A Delsarte–Yudin test of the axes through the tensor product of simplices with 3 and 6 vertices as a ground state of 1/(r² + 1) on ℝP⁹

N = 18 undirected axes in ℝ¹⁰ act as classical particles. Two at an angle θ have the distance r = sin θ. The energy E sums 1/(r² + 1) over all 153 pairs, and E₀ is its minimum. The candidate is the axes through the tensor products of unit vectors to the vertices of regular simplices of 3 and 6 points.

Bounds are rounded outwards (lower ones down, upper ones up). Unlike other decimals, differences from a bound (also as percentages) use its printed value.

Inner products multiply. Changing a factor contributes −1/2 and −1/5 respectively, in 2 and 5 ways. For axes these inner products are squared.

With t = cos²θ, a pair has f(t) = 1/(2 − t). The zonal polynomials of ℝP⁹ are P₁ = (10t − 1)/9, P₂ = (56t² − 24t + 1)/33, P₃ = (1344t³ − 1120t² + 210t − 5)/429, P₄ = (8448t⁴ − 10752t³ + 4032t² − 448t + 7)/1287, P₅ = (36608t⁵ − 63360t⁴ + 36960t³ − 8400t² + 630t − 7)/2431, … Decimals are calculated from unrounded values, and then rounded.
t | partners n | f | P₁ | P₂ | P₃ | P₄ | P₅
1/100 | 10 | 100/199 | −1/10 | 29/1250 | −2851/406250 | 884/390625 | −0.00061854
1/25 | 5 | 25/49 | −1/15 | 27/6875 | 8823/2234375 | −0.0039901 | 0.0028659
1/4 | 2 | 4/7 | 1/6 | −1/22 | −1/286 | 4/429 | −35/9724
So E/N = ½ Σ n f = 85019/19502. The candidate's structure factors S_k = 1 + Σ n P_k are S₁ = 0, S₂ = 1596/1375, S₃ = 38292/40625, S₄ = 1.0213, S₅ = 1.0009, so it's a 1-design. Any configuration's S_k are sums of squares, and for h = Σ c_k P_k,
2E/N = 18c₀ − h(1) + Σ n (f − h) + Σ_(k≥1) c_k S_k.
A bound needs h ≤ f and c₁, c₂, … ≥ 0.

Interpolating f at its own 1/100, 1/100, 1/25, 1/25, 1/4, 1/4 gives Newton coefficients 100/199, 10000/39601, 0.1288362, 0.06573274, 0.03756156, 0.02146375, and h = 0.528843 + 0.2884778 P₁ + 0.1197525 P₂ + 0.04035877 P₃ + 0.0102372 P₄ + 0.001425327 P₅. It proves E₀/N ≥ 4.26503, and misses the candidate by (c₂S₂ + c₃S₃ + c₄S₄ + c₅S₅)/2 ≈ 0.0945.

With S₁ = 0 the 17 partners have the mean t = 4/85, so Jensen's inequality suggests a tangent there. At t = 4/85, f = 85/166 and f′ = 7225/27556, so the tangent is h = 28985/55112 + (13005/55112) P₁. The slack f − h = (7225/27556)(t − 4/85)²/(2 − t) is nonnegative on [0, 1). Hence E₀/N ≥ (18c₀ − h(1))/2 = (18 × 28985/55112 − 20995/27556)/2, and
4.35240 ≤ E₀/N ≤ 4.35951.

These bounds differ by 0.00711, which is 5.2% of the 0.136 saved over random positions. Of the slack, 12.8% comes from t = 1/100, 0.2% from t = 1/25 and 87.0% from t = 1/4. The candidate is not a ground state: numerical descent reaches a verified E/N ≤ 4.35279, which is below the candidate's E/N by 0.00671, or 94% of the gap. So 4.35240 ≤ E₀/N ≤ 4.35279.